Hydrogen in a hard sphere with an electric field

In atomic units and without spin, H = ½p² − 1/r + 0.4z in the continuum ball r < 4, with ψ = 0 at its wall. Enclose E, the lowest level with L_z = 0. Levels are counted within that sector.

Bounds are rounded outwards (lower ones and floors down, upper ones up). Gaps come from the printed numbers.

Split off U = 0.4z, which is at least −1.6 in the ball. The rest separates, and local energies bound its first levels:
level | orbital | at least | with U = −1.6
1 | 1s | −0.4833 | −2.0833
2 | 2p | 0.1435 | −1.4565
3 | 2s | 0.4202 | −1.1798
4 | 3d | 0.6213 | −0.9787
5 | 4f | 1.1430 | −0.4570
6 | 3p | 1.2615 | −0.3385
7 | 5g | 1.7299 | 0.1299

Try f = (4 − r)Y(0, 0), where Y(ℓ, m) are normalized spherical harmonics with Condon–Shortley signs.
  zY(0, 0) = r[(√3/3)Y(1, 0)], and ⟨r⟩ = 2.
With ⟨½p²⟩ = 5/16 and ⟨1/r⟩ = 5/8, E ≤ 0.3125 − 0.625 ≤ −0.3125, and the variance is 0.4196. Temple's bound E ≥ ⟨H⟩ − variance/(ρ − ⟨H⟩) needs a floor ρ under level 2 but above ⟨H⟩, and −1.4565 is too low.

To raise it, replace U by sU − 1.6(1 − s), so that every level rises with s. A floor ρ for one level then stays valid at larger s. There, each negative root of (H − ρ)v = μ(H − ρ)²v in a basis gives a floor ρ + 1/μ for one of the levels below (Lehmann). With 105 polynomials, and each s chosen beforehand from their Ritz values:
s | floor used | new floors, from level 1 | seconds, given the matrices
0.25 | 0.1299 for level 7 | −1.6954, −1.1031, −0.7622, −0.5868, −0.0604, 0.0503 | 0.005
0.3 | 0.0503 for level 6 | −1.6208, −1.0409, −0.6779, −0.5094, 0.0177 | 0.004
0.6 | 0.0177 for level 5 | −1.1978, −0.6916, −0.2133, −0.0353 | 0.004
0.7 | −0.0353 for level 4 | −1.0676, −0.5784, −0.0773 | 0.004
1 | −0.0773 for level 3 | −0.7145, −0.2325 | 0.004
With ρ = −0.2325 as the floor for level 2, the single function f gives E ≥ −0.31250 − 0.4196/0.08 ≥ −5.6. Three orthogonal functions, each normalized, do better:
function | row of H | row of H² | coefficient
(4 − r)Y(0, 0) | −0.3125, 0.4938, 0 | 0.5172, 0.0540, 0.2633 | 5
r(4 − r)Y(1, 0) | 0.4938, 0.2188, 0.5333 | 0.0540, 0.8588, 0.6000 | −3
r²(4 − r)Y(2, 0) | 0, 0.5333, 0.7500 | 0.2633, 0.6000, 1.8170 | 1
That mixture has ⟨H⟩ ≈ −23.1071/35 ≈ −0.6602, ⟨H²⟩ ≈ 19.8892/35 ≈ 0.5683 and variance 0.132, so −0.97 ≤ E ≤ −0.66.

Lehmann's lower bound is Temple's for the best mixture. Here it and Ritz's upper bound use polynomials in r, x, y and z that vanish at the wall, and Δ ≈ 0.482 is the distance to level 2.
degree | functions | Lehmann from −0.2325 | Ritz | gap/Δ | seconds, given the matrices
1 | 1 | −5.6 | −0.3 | 11 | 0.003
2 | 3 | −1.08 | −0.62 | 0.95 | 0.003
3 | 6 | −0.85 | −0.69 | 0.33 | 0.003
4 | 10 | −0.727 | −0.712 | 0.031 | 0.003
5 | 15 | −0.71510 | −0.71427 | 0.0017 | 0.003
7 | 28 | −0.7144320 | −0.7144263 | 1.2e-5 | 0.003
9 | 45 | −0.714426959 | −0.714426916 | 8.9e-8 | 0.004
The first floor, −1.4565, is below E itself.

The best function has ⟨z⟩ ≈ −1.30 (f has 0), and its largest weights are 0.6556 on Y(0, 0), 0.2878 on Y(1, 0), 0.0513 on Y(2, 0), 0.0050 on Y(3, 0) and 2.9e-4 on Y(4, 0) (uncertified).

Scaling the applied field:
factor | steps in s | level 2's floor before | after | lower | upper
0.1 | 1 | −0.0165 | 0.1353 | −0.485173 | −0.485172
0.3 | 2 | −0.3365 | 0.0791 | −0.500770 | −0.500769
0.7 | 3 | −0.9765 | −0.0984 | −0.587506 | −0.587505
1 | 5 | −1.4565 | −0.2325 | −0.714427 | −0.714426
1.3 | 8 | −1.9365 | −0.3526 | −0.896908 | −0.896906